Weighted clusters for the spin-1/2 Heisenberg model in a field on the triangle-decorated hyperoctagon lattice, J = (1, 1), h = 2

Spins 1/2 sit on the infinite hyperoctagon lattice with an extra site joined to both ends of every bond. Its 3D cell has ten sites (A1 to A4, B1 to B6), and A3(0,1,0) is A3 shifted by (0,1,0) cells. Each cell's 18 bonds form two symmetry classes:
class 1, J₁ = 1: A1–A2, A1–A3(0,1,0), A1–A4(0,0,−1), A2–A3, A2–A4, A3–A4(1,0,0) (original bonds, making a connected net)
class 2, J₂ = 1: A1–B1, A1–B2(0,1,0), A1–B4(0,0,−1), A2–B1, A2–B3, A2–B6, A3–B2, A3–B3, A3–B5, A4–B4, A4–B5(−1,0,0), A4–B6 (making a connected net)
H = Σ J Sᵢ·Sⱼ − h Σ Sᶻᵢ counts each bond once, with h = 2 and ħ = 1. Bound the ground-state energy per site, e.

Bounds are rounded outwards (lower ones down, upper ones up), and the levels in the term-by-term sum down. Unless stated otherwise, gaps and percentages come from the printed numbers.

Let c₁, c₂ be the means of ⟨S·S⟩ over each class and m(A), m(B) those of ⟨Sᶻ⟩ over each letter's sites. Then e = 0.6 c₁ + 1.2 c₂ − 0.8 m(A) − 1.2 m(B). Let each bond take the field (1/3)|J| from an A site and |J| from a B site. One bond splits by its total Sᶻ, with levels −0.75, 0.25, −1/12, 7/12 in class 1; −0.25 ± √(13/36), −5/12, 11/12 in class 2. Term by term, e ≥ −(3/5) × 0.75 − (6/5) × 0.851 = −1.4712.

Any state bounds e from above. These repeat a unit along the given cell vectors, perhaps with commuting or disjoint gates on top, so that interval arithmetic can evaluate them on the infinite lattice.
optimized unit | repeated by | e ≤
20 unentangled spins | (1,1,0) (1,0,1) (0,1,1) | −0.7583
20 spins with 36 commuting gates exp(−iθSᶻSᶻ), one a bond, in local axes | (1,1,0) (1,0,1) (0,1,1) | −0.8424
two 10-site clusters | (1,1,0) (1,0,1) (0,1,1) | −0.8295
two 10-site clusters joined by three 4-site and one 3-site gate | (1,1,0) (1,0,1) (0,1,1) | −0.8485

For Anderson's cluster bound, spread one cell's total couplings, 6 for c₁, 12 for c₂, −8 for m(A) and −12 for m(B), over the matching terms in a cluster, to make an operator W. Averaged over its symmetry copies, ⟨W⟩ = 10e in the ground state, so e ≥ λ/10 for its lowest eigenvalue λ. The weights can be tuned, and other terms added with weights that cancel over equivalent places, since neither changes that average. These are six of 43 clusters tried with tuned weights, each the best trade-off of bound and simplicity in its size range, except V, picked as a weaker contrast:
I, A1 with four of its six neighbours: A1, A2, B1, A3(0,1,0), A4(0,0,−1)
II, A1 with its six neighbours: A1, A2, A3(0,1,0), A4(0,0,−1), B1, B2(0,1,0), B4(0,0,−1)
III, a class-1 bond with seven of its nine neighbours: A1, A2, B1, A3, A4, B3, B6, A3(0,1,0), A4(0,0,−1)
IV, B1 with its two neighbours and eight further sites: B1, A1, A2, B3, B6, B2(0,1,0), B4(0,0,−1), A3, A4, A3(0,1,0), A4(0,0,−1)
V, a class-1 decagon with two of its 30 neighbours: A1, A2, A3, A4(1,0,0), A2(1,0,0), A1(1,0,0), A4(1,0,−1), A3(0,0,−1), A2(0,0,−1), A4(0,0,−1), B6(1,0,0), B6(0,0,−1)
VI, a class-1 bond with its nine neighbours and two further sites: A1, A2, B1, A3, A4, B3, B6, A3(0,1,0), A4(0,0,−1), B2(0,1,0), B4(0,0,−1), A3(−1,0,−1), A4(1,1,0)

The table has certified lower bounds on e, with the number of free weights in brackets. The gap is from a row's best bound to the best trial state's energy, relative to that energy's magnitude, 0.8485.
cluster | sites | bonds by class | equal weights | tuned weights | added pair terms | added three-site terms | gap | seconds
I | 5 | 3+2 | −1.1210 | −0.9012 (4) | −0.8978 (10) | −0.8975 (16) | 5.8% | 0.3
II | 7 | 3+6 | −1.0397 | −0.8862 (2) | −0.8862 (4) | −0.8862 (5) | 4.4% | 0.4
III | 9 | 5+6 | −1.0520 | −0.8815 (9) | −0.8765 (33) | −0.8752 (115) | 3.1% | 2
IV | 11 | 5+10 | −1.0022 | −0.8773 (5) | −0.8736 (19) | −0.8726 (65) | 2.8% | 3
V | 12 | 10+4 | −1.1016 | −0.9120 (4) | −0.9072 (16) | −0.9048 (56) | 6.6% | 9
VI | 13 | 7+10 | −0.9941 | −0.8743 (14) | −0.8667 (68) | not run | 2.1% | 12
On VI, tuned weights close 82% of the gap from −0.9941 and added pair terms 5.2%. The 11 sites of IV beat the 12 of V by 0.0322.

Number the sites of IV from 1 to 11. Each row's terms share its weight evenly.
for | terms | equal weight | mean in a ground state of that W | tuned weight
c₁ | 2–3 | 1.2 | 0.072 | 2.1
c₁ | 2–10, 2–11, 3–8, 3–9 | 4.8 | −0.418 | 3.9
c₂ | 1–2, 1–3 | 2.4 | −0.266 | 4.6
c₂ | 2–6, 2–7, 3–4, 3–5 | 4.8 | −0.292 | 4.4
c₂ | 4–8, 5–9, 6–10, 7–11 | 4.8 | 0.243 | 3
m(A) | 2, 3 | −8/3 | −0.326 | −5.6
m(A) | 8, 9, 10, 11 | −16/3 | 0.437 | −2.4
m(B) | 1 | −2.4 | 0.474 | −5
m(B) | 4, 5, 6, 7 | −9.6 | 0.482 | −7
Equal weights let c₂ be −0.292 on 2–6 but 0.243 on the equivalent 4–8. Tuning gives these two terms the weights 1.1 and 0.75, and both means become −0.045 in a mixture of the tuned W's lowest states. For total Sᶻ = 1/2, 3/2, 5/2, 7/2, 9/2, W's lowest levels are −7.8206, −8.4426, −8.7734, −8.7661, −8.3368, and no other sector goes below the least of them. With these rounded weights, interval Cholesky factorization proves W ≥ −8.7734, so e ≥ −0.8774. The table's −0.8773 comes from a separate certificate, with the weights tuned to seven decimals.

That optimum still tells apart operators that the lattice makes equivalent. Added terms equalize the sets (a), (b) and (c) in turn, each the best of up to four tried, using four of the 14 further free weights.
set | added terms | mean just before its turn | weight
(a) | Sᶻ₂Sᶻ₈, Sᶻ₂Sᶻ₉, Sᶻ₃Sᶻ₁₀, Sᶻ₃Sᶻ₁₁ | 0.116 | −1.6
(a) | Sᶻ₈Sᶻ₉, Sᶻ₁₀Sᶻ₁₁ | 0.142 | 1.6
(b) | SˣSˣ + SʸSʸ on 2–8, 2–9, 3–10, 3–11 | 0.117 | −1
(b) | SˣSˣ + SʸSʸ on 8–9, 10–11 | 0.127 | 1
(c) | SˣSˣ + SʸSʸ on 1–8, 1–9, 1–10, 1–11 | 0.023 | −0.7
(c) | SˣSˣ + SʸSʸ on 2–4, 2–5, 3–6, 3–7 | 0.019 | −0.3
(c) | SˣSˣ + SʸSʸ on 4–9, 5–8, 6–11, 7–10 | 0.036 | 1
The nine earlier weights are now 1.9, 4.1, 2.9, 5.6, 3.5, −5.1, −2.9, −2.7, −9.3. With this rounding, W ≥ −8.7477, so e ≥ −0.8748, a gain of 0.0026. With unrounded weights, the three steps bring 46.6%, 19.8% and 33.6% of the gain. The table's −0.8736 comes from a separate certificate, with all 19 free weights tuned to seven decimals.

The best lower bound is the table's entry for VI with added pair terms, whose certificate isn't printed. So −0.8667 ≤ e ≤ −0.8485, which is 0.0902 to 0.1084 below the unentangled state's −0.7583. Diagonalizing 10 sites with periods (1,0,0) (0,1,0) (0,0,1) gives an uncertified −0.7946, which the upper bound rules out for the infinite lattice.
uncertified mean | optimum of cluster VI | best trial state | difference × coefficient in e
c₁ | −0.3584 | −0.2942 | 0.0385
c₂ | −0.0374 | −0.0601 | −0.0272
m(A) | 0.0384 | 0.0454 | −0.0056
m(B) | 0.4801 | 0.4697 | 0.0125
The last column adds up to 0.0182, which is cluster VI's gap.

Retuning cluster IV, without added terms, at other values of h gives these bounds, beside its uncertified means:
h | e ≥ | c₁ | c₂ | m(A) | m(B)
0.5 | −0.4734 | −0.20 | −0.22 | −0.13 | 0.39
1 | −0.5881 | −0.35 | −0.09 | −0.03 | 0.47
1.5 | −0.7303 | −0.37 | −0.06 | 0.02 | 0.47
2.5 | −1.0308 | −0.38 | −0.01 | 0.07 | 0.49
3 | −1.1989 | −0.34 | 0.06 | 0.14 | 0.50
4 | −1.5835 | −0.10 | 0.16 | 0.32 | 0.50
Used as a trial state at another h, the original ground state has energy e + (−0.4 m(A) − 0.6 m(B))(h − 2), which can't be below that row's bound. Since e ≤ −0.8485, h = 3 gives 0.4 m(A) + 0.6 m(B) ≤ (−1.1989 + 0.8485)/(−1) ≤ 0.351 and h = 1 gives 0.4 m(A) + 0.6 m(B) ≥ (−0.5881 + 0.8485)/1 ≥ 0.260.